Torsional levels of chloro(dichloromethyl)silane

Let φ be the H–C–Si–Cl dihedral angle of chloro(dichloromethyl)silane (SMILES Cl[SiH2]C(Cl)Cl). In cm⁻¹, on 2π-periodic functions,

H = −(d/dφ)F(d/dφ) + V, F = 0.367 − 0.038 cos 2φ,
V = 777 − 282 cos φ − cos 2φ + 638 cos 3φ − 11 cos 4φ.

V was fitted to MP2/def2-TZVP energies along a relaxed scan (rms error 8 cm⁻¹), and F to the inverse reduced moment of inertia; the rounded numbers define H. Let E₀ < E₁ < … be the levels whose states are even in φ. Bound the ground level E₀ and the spacings above it, and find what they prove about the shape of chloro(dichloromethyl)silane. All claims are about this model, not about experiment.

Bounds, including derived ones, the tabulated min U and any figure marked "at least" or "at most", are rounded outwards (lower ones down, upper ones up). Percentages come from the printed numbers.

Between 0° and 180°, V peaks at 0° (1121.0) and 123° (1568.6). The well at 58° has V = 0.265 and V″ = 5747.57, so its harmonic quantum is √(2·0.383584·5747.57) = 66.403 and its harmonic ground level 33.467. The well at 180° has V = 409.000 and V″ = 5640.00, so its harmonic quantum is √(2·0.329000·5640.00) = 60.919 and its harmonic ground level 439.460.

For any S(φ), Barta's inequality with exp S gives E₀ ≥ min U, where U = V − (FS′)′ − FS′². A cosine series S makes U a polynomial in cos φ, whose minimum is checked by Sturm's theorem.

S = 37.5 cos φ − 17.4 cos 2φ gives U ≈ 283.4 + 211.4 cos φ + 269.7 cos 2φ + 132.1 cos 3φ + 200.5 cos 4φ + 24.8 cos 5φ − 11.5 cos 6φ, with the minima 19.4 at 58° and 28.2 at 128°.

S = −6.222 cos φ + 4.975 cos 2φ − 10.87 cos 3φ gives a U with the minima 32.714 at 54°, 32.716 at 63° and 282 at 157°.

S = 32.4266 cos φ − 18.955 cos 2φ − 1.382 cos 3φ − 2.3035 cos 4φ gives a U with the minima 32.883 at 54°, 32.881 at 62° and 32.952 at 150°.

cosines in S | best min U found | distance to the upper bound 33.225698, relative to the zero-point energy 33.0 | time
1 | 0.2 | 100% | 60 ms
2 | 19.4 | 42% | 100 ms
3 | 32.71 | 1.6% | 200 ms
4 | 32.88 | 1.0% | 200 ms
6 | 33.211 | 0.045% | 500 ms
8 | 33.2241 | 0.0048% | 700 ms
12 | 33.225655 | 0.00013% | 1.1 s

Excited levels need another argument. Keep cos mφ for m ≤ M. Within the omitted waves H ≥ 0.329m², and only the first 4 of them couple back, so a finite matrix bounds every level from below. That floor passes E₇ only from m ≈ √(439.3/0.329) = 36.5. The upper ends are Ritz values, and the results after this table use M = 70. Rows that would repeat the one above are left out.

M | E₀ | E₇ | time
10 | [−158, 54] | [95, 1083] | 10 ms
20 | [−54, 34] | [209, 586] | 20 ms
30 | [33.208, 33.230] | [311, 449] | 30 ms
40 | [33.225695, 33.225699] | [416, 440] | 40 ms
50 | [33.225697, 33.225698] | [439.316622, 439.316623] | 50 ms

In this table Barta's bound with 4 cosines is passed at M = 30. The lowest harmonic level, 33.467, is too high by at least 0.24.

With E₁ in [98.7100, 98.7101], the spacing E₁ − E₀ is 65.484 to 65.485. The same truncation works in the other sector, where the bounds are subtracted before rounding. Among sin mφ, the lowest level is at most 6×10⁻⁹ above E₀. E₀ is about 1087.8 below the lowest peak, at 0°.

Which levels belong to the well at 180°? A Ritz vector's residual, over the certified distance to the neighbouring levels, bounds the error in any probability (Davis–Kahan), here by 4×10⁻⁷. The weights from 123° to 180°, with its symmetric images, are:

level | energy | weight
E₀ | [33.225697, 33.225698] | ≤ 0.001
E₁ | [98.7100, 98.7101] | ≤ 0.001
E₂ | [163.2597, 163.2598] | ≤ 0.001
E₃ | [226.8553, 226.8554] | ≤ 0.001
E₄ | [289.4760, 289.4761] | ≤ 0.001
E₅ | [351.0984, 351.0985] | ≤ 0.001
E₆ | [411.6972, 411.6973] | ≤ 0.001
E₇ | [439.316622, 439.316623] | ≥ 0.999

So E₇ is the first of these levels to lie mostly in that range, and it is below the well's rim, 1568.6. That conformer of chloro(dichloromethyl)silane is 406.09 to 406.10 cm⁻¹ above the ground level. Against the well at 58°, the minima alone would say 408.74, and the harmonic levels 405.99.

Gaps and ratios use the printed bounds unless stated. Intermediate decimals and uncertified values are each rounded from full precision, but the harmonic levels and the differences between wells use the printed ones.